Bounds on C₃¹⁶⁺ (isosceles triangle with apex angle 90°, R = 1 bohr) carried over from other molecules

Two electrons move in the continuum around fixed nuclei: C(1) and C(3) are each a distance R from C(2), at an angle of 90°, where R = 1. In atomic units Ĥ = h₁ + h₂ + 1/r₁₂, with h = −∇²/2 − 6/r_C(1) − 6/r_C(2) − 6/r_C(3). Energies omit the nuclear repulsion, 2·36/1 + 36/1.4142 ≈ 97.456. The point group is C2v, with C(1) at (0, 0.71, −0.24), C(2) at (0, 0, 0.47) and C(3) at (0, −0.71, −0.24). How well do certified results for other charges and sizes bound the energy E of its lowest singlet and triplet, with no new integral?

Bounds are rounded outwards (lower ones down, upper ones up), with L/κ and its weighted sum rounded down and the cost of missing charge up. Percentages come from the printed numbers.

Let another molecule have the certified lower bound L, and fit on some of these centres when enlarged κ times. Scaling gives κT − ΣZ/r + 1/r₁₂ ≥ L/κ with its charges Z, where T is the kinetic energy. Averaging over equivalent placings shares those charges out. From a library of solved molecules of comparable charge and size, a linear program picks some, with weights w that use no more repulsion than Ĥ has (Σw ≤ 1), and leave a share t = 1 − Σwκ ≥ 0 of T. If charges totalling z are missing once w is rounded down, they and tT are bounded like a hydrogenic atom, which costs z²/t for singlets and 5z²/(8t) for triplets. Then E is at least Σ wL/κ less that cost. Each row names a molecule, its charges and the centres that it is put on, and κ is the first two centres' distance here over that in the molecule (rounded up if irrational). The linear program is run with molecules of up to two and then three centres, and a run is left out if it closes under a tenth of the remaining gap to the direct upper bound below.

singlets of diatomics | L | κ | Z at C(1) | Z at C(2) | L/κ | w
Ne₂¹⁸⁺ (10, 10) on C(1), C(2) | −115.216 | 1/1.25 = 0.8 | 5 | 10 | −144.020 | 0.313
B₂⁸⁺ (5, 5) on C(1), C(3) | −29.508 | 1.414214/2 ≈ 0.70711 | 5 | 0 | −41.731 | 0.036
FO¹⁵⁺ (9, 8) on C(1), C(3) | −91.595 | 1.414214/1 ≈ 1.41422 | 8.5 | 0 | −64.768 | 0.331
F₂¹⁶⁺ (9, 9) on C(1), C(2) | −94.620 | 1/1.25 = 0.8 | 4.5 | 9 | −118.275 | 0.318
weighted sum |  | 0.99836278 | 5.9895 | 5.992 | −105.6303 | 0.998

With z = 2·0.0105 + 0.008 and t = 0.00163722, E ≥ −105.6303 − 0.5137 = −106.1440. From above, the library's best singlet trial function for this shape, that of B₃¹³⁺ (5, 5, 5) on C(1), C(2), C(3), with κ = 1, has T ≤ 20.269, 1/r₁₂ ≤ 1.555 and Σ1/r ≥ 3.429 at C(1)/C(3) and 6.300 at C(2), so E ≤ 20.269 + (1.555 − 12·3.429 − 6·6.300) ≤ −57.124.

triplets of diatomics | L | κ | Z at C(1) | Z at C(2) | L/κ | w
Ne₂¹⁸⁺ (10, 10) on C(1), C(2) | −123.845 | 1/0.8 = 1.25 | 5 | 10 | −99.076 | 0.195
Ne₂¹⁸⁺ (10, 10) on C(1), C(3) | −123.845 | 1.414214/0.8 ≈ 1.76777 | 10 | 0 | −70.058 | 0.066
Ne₂¹⁸⁺ (10, 10) on C(1), C(2) | −115.216 | 1/1.25 = 0.8 | 5 | 10 | −144.020 | 0.404
N₂¹²⁺ (7, 7) on C(1), C(3) | −57.681 | 1.414214/1.5 ≈ 0.94281 | 7 | 0 | −61.180 | 0.333
weighted sum |  | 0.99757855 | 5.986 | 5.99 | −102.5007 | 0.998

With z = 2·0.014 + 0.01 and t = 0.00242145, E ≥ −102.5007 − 0.3728 = −102.8735.

triplets of up to three centres | L | κ | Z at C(1) | Z at C(2) | L/κ | w
B₃¹³⁺ (5, 5, 5) on C(1), C(2), C(3) | −43.022 | 1/1 = 1 | 5 | 5 | −43.022 | 0.448
Ne₂¹⁸⁺ (10, 10) on C(1), C(2) | −115.216 | 1/1.25 = 0.8 | 5 | 10 | −144.020 | 0.375
N₂¹²⁺ (7, 7) on C(1), C(3) | −57.681 | 1.414214/1.5 ≈ 0.94281 | 7 | 0 | −61.180 | 0.175
weighted sum |  | 0.91299175 | 5.34 | 5.99 | −83.9879 | 0.998

With z = 2·0.66 + 0.01 and t = 0.08700825, E ≥ −83.9879 − 12.7065 = −96.6944. From above, the library's best triplet trial function for this shape, that of B₃¹³⁺ (5, 5, 5) on C(1), C(2), C(3), with κ = 1, has T ≤ 23.649, 1/r₁₂ ≤ 0.976 and Σ1/r ≥ 4.291 at C(1)/C(3) and 4.945 at C(2), so E ≤ 23.649 + (0.976 − 12·4.291 − 6·4.945) ≤ −56.537.

Solving this system directly shows the losses. In brackets is each bound's distance from the direct upper bound, relative to the ionization energy (the ion's ground energy, from a separate trial function, less this level's upper bound: −30.258 + 58.121 = 27.863 for ¹A₁, −30.258 + 57.550 = 27.292 for ³B₂):

spin | direct enclosure | direct, without electron repulsion | carried lower bounds | carried upper bound
singlet | [−58.12419, −58.12191] | −60.750 (9.4%) | −106.1440 (172%) | −57.124 (3.6%)
triplet | [−57.551505, −57.550696] | −58.739 (4.4%) | −102.8735 (166%), −96.6944 (143%) | −56.537 (3.7%)